Testing the harmonic approximation for a quadratic-plus-cubic potential on the line

(a) A particle on the line has H = −d²/dx² + V with V = |x|³ − x²/4 (ħ²/2m = 1). E₀ is its lowest energy. Let C be the estimate of E₀ from the harmonic approximation at the minimum of V. Prove or refute the claim E₀ ≥ C.
(b) As in (a), with V = 9|x|³ − x²/4.

Bounds are rounded outwards (lower ones down, upper ones up), and in the proof C is rounded towards E₀. Gaps and percentages come from the rounded numbers as printed.

(a) The ground state has no node, so work among even states. By symmetry all formulas are written for x > 0.

V has its least value −1/432 at x = 1/6, where its second derivative in x is 1/2. So C = −1/432 + (1/2) = 215/432 < 0.498.

For real W(x), integrating ‖ψ′ + Wψ‖² by parts gives H = A†A + U, with A = d/dx + W and U = V + W′ − W² (W(0) = 0 leaves no boundary term). As A†A ≥ 0, E₀ ≥ inf U, and a number lies under U if the difference can be written with no negative term. With W = ax, U = x³ − (a² + 1/4)x² + a, and inf U is largest near a = 0.924. For W = x,
  W′ = 1 and W² = x²
  U = x³ − 5x²/4 + 1
  U − 2/3 = x³ − 5x²/4 + 1/3 = x(x − 1)² + (3/4)(x − 2/3)² ≥ 0
so E₀ ≥ 2/3 > 0.666. That exceeds C, so the claim is true here.

Upper bound. The mean energy of any trial state is at least E₀. The state ψ = e^(−a²x²/2) has ⟨xⁿ⁺²⟩/⟨xⁿ⟩ = (n + 1)/(2a²) and ⟨x⟩ = 1/(√π·a), and kinetic energy a²/2. So ⟨H⟩ = a²/2 + 1/(√π·a³) − 1/(8a²), which has a minimum near a = 1.07, and a = 11/10 gives E₀ ≤ 121/200 + 1000/(1331√π) − 25/242 < 0.926.

So 0.666 ≤ E₀ ≤ 0.926, a gap of 28% of the zero-point energy (0.919). Numerically (uncertified) E₀ ≈ 0.9165. On the same scale the lower bound misses it by 27%, and the upper by 1.0%. C ≈ 0.4977 lies below the numerical E₀ by 46% of that scale.

(b) V has its least value −1/34992 at x = 1/54, where its second derivative in x is 1/2. So C = −1/34992 + (1/2) = 17495/34992 < 0.500.

With W = ax, U = 9x³ − (a² + 1/4)x² + a, and inf U is largest near a = 2.42. For W = 2x,
  W′ = 2 and W² = 4x²
  U = 9x³ − 17x²/4 + 2
  U − 11/6 = 9x³ − 17x²/4 + 1/6 = (x − 1/3)²(9x + 3/2) + x²/4 ≥ 0
so E₀ ≥ 11/6 > 1.833. That exceeds C, so the claim is true here.

Upper bound. The state ψ = e^(−a²x²/2) has ⟨xⁿ⁺²⟩/⟨xⁿ⟩ = (n + 1)/(2a²) and ⟨x⟩ = 1/(√π·a), and kinetic energy a²/2. So ⟨H⟩ = a²/2 + 9/(√π·a³) − 1/(8a²), which has a minimum near a = 1.71, and a = 12/7 gives E₀ ≤ 72/49 + 343/(192√π) − 49/1152 < 2.435.

So 1.833 ≤ E₀ ≤ 2.435, a gap of 25% of the zero-point energy (2.42). Numerically (uncertified) E₀ ≈ 2.4206. On the same scale the lower bound misses it by 24%, and the upper by 0.60%. C ≈ 0.5000 lies below the numerical E₀ by 79% of that scale.